Anticommutators of three-fermion operators for the Hubbard model on a graph of eight sites and nine bonds

The number of electrons is free. H is the hopping below for each spin, plus U(n↑ − ½)(n↓ − ½) on each site. Enclose the lowest eigenvalue E₀ for
  (a) the hopping (−4c₁†c₂ − 3c₂†c₃ − 4c₂†c₄ − 4c₃†c₅ − 4c₃†c₆ − 3c₄†c₆ − c₄†c₇ − c₆†c₈ − 4c₇†c₈ + h.c.), with U = 32, 32, 32, 32, 32, 32, 8, 8 site by site
  (b) the hopping (−c₁†c₂ − 2c₂†c₃ − c₂†c₄ − c₃†c₅ − c₃†c₆ − 4c₄†c₆ − c₄†c₇ − c₆†c₈ − 2c₇†c₈ + h.c.), with U = 32, 32, 32, 8, 32, 8, 32, 32 site by site
  (c) the hopping (−2c₁†c₂ − 4c₂†c₃ − 4c₂†c₄ − 2c₃†c₅ − 4c₃†c₆ − c₄†c₆ − 2c₄†c₇ − 2c₆†c₈ − 2c₇†c₈ + h.c.), with U = 8, 16, 16, 8, 8, 8, 16, 16 site by site
  (d) the hopping (−3c₁†c₂ − 4c₂†c₃ − c₂†c₄ − 3c₃†c₅ − c₃†c₆ − c₄†c₆ − c₄†c₇ − c₆†c₈ − c₇†c₈ + h.c.), with U = 16

Bounds are rounded outwards (lower ones down, upper ones up). Percentages come from the rounded numbers as printed.

(a) For the annihilator χ of one site and spin, let ζ = 2n − 1 for the opposite spin there. Let η be (U/8)ζχ plus each neighbour's annihilator times a share of that bond's hopping. Then η†η + ηη† is the number r², the sum of the squared coefficients. With A = rχ + η and B = rχ − η, A†A + BB† = 2r(r + K), where K is the site's shares of the bonds plus half its interaction. So K ≥ −r. Take
  at c₁, η = 4ζc₁ − 2c₂, r² = 16 + 4 = 20
  at c₂, η = 4ζc₂ − 2c₁ − (3/2)c₃ − 2c₄, r² = 16 + 4 + 9/4 + 4 = 105/4
  at c₃, η = 4ζc₃ − (3/2)c₂ − 2c₅ − 2c₆, r² = 16 + 9/4 + 4 + 4 = 105/4
  at c₄, η = 4ζc₄ − 2c₂ − (3/2)c₆ − (1/2)c₇, r² = 16 + 4 + 9/4 + 1/4 = 45/2
  at c₅, η = 4ζc₅ − 2c₃, r² = 16 + 4 = 20
  at c₆, η = 4ζc₆ − 2c₃ − (3/2)c₄ − (1/2)c₈, r² = 16 + 4 + 9/4 + 1/4 = 45/2
  at c₇, η = ζc₇ − (1/2)c₄ − 2c₈, r² = 1 + 1/4 + 4 = 21/4
  at c₈, η = ζc₈ − (1/2)c₆ − 2c₇, r² = 1 + 1/4 + 4 = 21/4
Each bond's two shares add up to its hopping, so H is the sum of the K over sites and spins, and E₀ ≥ −2(2√5 + √105/2 + √105/2 + 3√10/2 + 2√5 + 3√10/2 + √21/2 + √21/2) = −8√5 − 6√10 − 2√21 − 2√105 ≥ −66.5213.

For an upper bound, use a product of dimers, between which hopping has mean 0. A dimer with hopping t and repulsions U and U′ has the ground-state energy −√(4t² + (U + U′)²/16), and a lone electron has −U/4. Take the dimers 1–2, 3–5, 4–6 and 7–8. Then E₀ ≤ −√(64 + 256) − √(64 + 256) − √(36 + 256) − √(64 + 16) = −20√5 − 2√73 ≤ −61.8093.

Hence −66.5213 ≤ E₀ ≤ −61.8093, a gap of 48% of the trial energy's depth below the level of separate atoms (at −52).

(b) Take
  at c₁, η = 4ζc₁ − (1/2)c₂, r² = 16 + 1/4 = 65/4
  at c₂, η = 4ζc₂ − (1/2)c₁ − c₃ − (1/2)c₄, r² = 16 + 1/4 + 1 + 1/4 = 35/2
  at c₃, η = 4ζc₃ − c₂ − (1/2)c₅ − (1/2)c₆, r² = 16 + 1 + 1/4 + 1/4 = 35/2
  at c₄, η = ζc₄ − (1/2)c₂ − 2c₆ − (1/2)c₇, r² = 1 + 1/4 + 4 + 1/4 = 11/2
  at c₅, η = 4ζc₅ − (1/2)c₃, r² = 16 + 1/4 = 65/4
  at c₆, η = ζc₆ − (1/2)c₃ − 2c₄ − (1/2)c₈, r² = 1 + 1/4 + 4 + 1/4 = 11/2
  at c₇, η = 4ζc₇ − (1/2)c₄ − c₈, r² = 16 + 1/4 + 1 = 69/4
  at c₈, η = 4ζc₈ − (1/2)c₆ − c₇, r² = 16 + 1/4 + 1 = 69/4
So E₀ ≥ −2(√65/2 + √70/2 + √70/2 + √22/2 + √65/2 + √22/2 + √69/2 + √69/2) = −2√22 − 2√65 − 2√69 − 2√70 ≥ −58.8518.

Take the dimers 2–3, 4–6 and 7–8, and one electron on each remaining site. Then E₀ ≤ −√(16 + 256) − √(64 + 16) − √(16 + 256) − 8 − 8 = −16 − 4√5 − 8√17 ≤ −57.9291.

Hence −58.8518 ≤ E₀ ≤ −57.9291, a gap of 16% of the trial energy's depth below the level of separate atoms (at −52).

(c) Take
  at c₁, η = ζc₁ − (1/2)c₂, r² = 1 + 1/4 = 5/4
  at c₂, η = 2ζc₂ − (3/2)c₁ − 2c₃ − 3c₄, r² = 4 + 9/4 + 4 + 9 = 77/4
  at c₃, η = 2ζc₃ − 2c₂ − (3/2)c₅ − 3c₆, r² = 4 + 4 + 9/4 + 9 = 77/4
  at c₄, η = ζc₄ − c₂ − (1/2)c₆ − c₇, r² = 1 + 1 + 1/4 + 1 = 13/4
  at c₅, η = ζc₅ − (1/2)c₃, r² = 1 + 1/4 = 5/4
  at c₆, η = ζc₆ − c₃ − (1/2)c₄ − c₈, r² = 1 + 1 + 1/4 + 1 = 13/4
  at c₇, η = 2ζc₇ − c₄ − c₈, r² = 4 + 1 + 1 = 6
  at c₈, η = 2ζc₈ − c₆ − c₇, r² = 4 + 1 + 1 = 6
So E₀ ≥ −2(√5/2 + √77/2 + √77/2 + √13/2 + √5/2 + √13/2 + √6 + √6) = −2√5 − 4√6 − 2√13 − 2√77 ≥ −39.0312.

Take the dimers 2–4, 3–6 and 7–8, and one electron on each remaining site. Then E₀ ≤ −√(64 + 36) − √(64 + 36) − √(16 + 64) − 2 − 2 = −24 − 4√5 ≤ −32.9442.

Hence −39.0312 ≤ E₀ ≤ −32.9442, a gap of 68% of the trial energy's depth below the level of separate atoms (at −24).

(d) Take
  at c₁, η = 2ζc₁ − c₂, r² = 4 + 1 = 5
  at c₂, η = 2ζc₂ − 2c₁ − 2c₃ − (1/2)c₄, r² = 4 + 4 + 4 + 1/4 = 49/4
  at c₃, η = 2ζc₃ − 2c₂ − 2c₅ − (1/2)c₆, r² = 4 + 4 + 4 + 1/4 = 49/4
  at c₄, η = 2ζc₄ − (1/2)c₂ − (1/2)c₆ − (1/2)c₇, r² = 4 + 1/4 + 1/4 + 1/4 = 19/4
  at c₅, η = 2ζc₅ − c₃, r² = 4 + 1 = 5
  at c₆, η = 2ζc₆ − (1/2)c₃ − (1/2)c₄ − (1/2)c₈, r² = 4 + 1/4 + 1/4 + 1/4 = 19/4
  at c₇, η = 2ζc₇ − (1/2)c₄ − (1/2)c₈, r² = 4 + 1/4 + 1/4 = 9/2
  at c₈, η = 2ζc₈ − (1/2)c₆ − (1/2)c₇, r² = 4 + 1/4 + 1/4 = 9/2
So E₀ ≥ −2(√5 + 7/2 + 7/2 + √19/2 + √5 + √19/2 + 3√2/2 + 3√2/2) = −14 − 6√2 − 4√5 − 2√19 ≥ −40.1474.

Take the dimers 1–2, 3–5, 4–6 and 7–8. Then E₀ ≤ −√(36 + 64) − √(36 + 64) − √(4 + 64) − √(4 + 64) = −20 − 4√17 ≤ −36.4924.

Hence −40.1474 ≤ E₀ ≤ −36.4924, a gap of 81% of the trial energy's depth below the level of separate atoms (at −32).